The mixture A₆B₂ in a three-dimensional trap, with Gaussian forces

Six bosons A of mass 1 and two bosons B of mass 1 move in ℝ³, each with p²/2m + ½mx² (ħ = ω = 1). A pair at distance r has V = 0.5 exp(−r²) for AA, V = exp(−r²) for AB and V = −exp(−r²) for BB. E is the ground-state energy.

Bounds, including those on the pairs' levels, are rounded outwards (lower ones down, upper ones up). The gap and percentages come from the printed numbers.

The total mass is 6 + 2 = 8. Post's identity makes H − 3/2 a sum of pair terms ½wp² + ½kr² + V, with k = mm′/8 and w = (m + m′)²/(8mm′). Bazley's projection certifies their levels.
pair | number | k | w | √(wk) | first order | level ≥
AA | 15 | 1/8 | 1/2 | 0.2500 | 0.3750 + 0.0962 | 0.4553
AB | 12 | 1/8 | 1/2 | 0.2500 | 0.3750 + 0.1925 | 0.5110
BB | 1 | 1/8 | 1/2 | 0.2500 | 0.3750 − 0.1925 | 0.1027
So E ≥ 1.5 + 15 × 0.4553 + 12 × 0.5110 + 0.1027 = 14.5642.

The internal kinetic energy of A₆ and B₂ can be reshared, since any normalized mix of pᵢ − P/N, pⱼ − P′/N′ and two species' relative momentum is conjugate to r, with P and P′ their total momenta. A share s from N bosons of total mass M gives like pairs w = 4s/M, and n unlike pairs √w = Σ√(s(N − 1)²/Mn) + √((M + M′)²/8MM′n). A gives 0.79 (was 3/4) to AA and 0.21 (was 1/4) to AB; B gives 0.46 (was 3/4) to AB and 0.54 (was 1/4) to BB (0.25 s to optimize).
pair | w, rounded down | √(wk) | first order | level ≥
AA | 0.79 × 2/3 ≥ 0.52666 | 0.2566 | 0.3849 + 0.0937 | 0.4635
AB | [√(0.21 × 25/72) + √(0.46 × 1/24) + √(1/18)]² ≥ 0.41496 | 0.2277 | 0.3416 + 0.2109 | 0.4856
BB | 0.54 × 2 ≥ 1.0800 | 0.3674 | 0.5511 − 0.1279 | 0.3877
Now E ≥ 1.5 + 15 × 0.4635 + 12 × 0.4856 + 0.3877 = 14.6674.

From above take exp(−½Σar²), with a = 0.1 for AA, 0.079 for AB and 0.2 for BB. A pair has ⟨r²⟩ = (3/2)R and ⟨exp(−r²)⟩ = (1 + R)^(−3/2), where R is its resistance in a network of conductances a. Modes within A have stiffness 6 × 0.1 + 2 × 0.079 = 0.758 and within B have stiffness 6 × 0.079 + 2 × 0.2 = 0.874. Energies are rounded up.
pair | R | (3/4)a(1/m + 1/m′) | (3/4)kR | ⟨V⟩ | all such pairs
AA | 2/0.758 ≈ 2.6385 | 0.1500 | 0.2474 | 0.0721 | 7.0425
AB | (5/6)/0.758 + (1/2)/0.874 + 1/0.9480 ≈ 2.726 | 0.1185 | 0.2556 | 0.1391 | 6.1584
BB | 2/0.874 ≈ 2.2883 | 0.3000 | 0.2146 | −0.1677 | 0.3469
With the centre of mass, E ≤ 15.0478.

So 14.6674 ≤ E ≤ 15.0478. The gap 0.3804 is 13% of the trial state's Σ|⟨V⟩| = 2.92, and resharing closed 21% of Post's. Gaussians of the unrounded widths overshoot the reshared levels by totals of 0.0855 for AA, 0.2791 for AB and 0.0132 for BB, leaving 0.0026 for the trial state's extra kinetic energy and rounding. Repulsion wins, as E is above the free 12.

Changing only AB gives:
V for AB | A's share to AB | Post | reshared | upper
−exp(−r²) | 0.6 | 9.664 | 10.255 | 10.559
0.5 exp(−r²) | 0.24 | 13.895 | 13.979 | 14.146
2 exp(−r²) | 0.22 | 15.404 | 15.503 | 16.536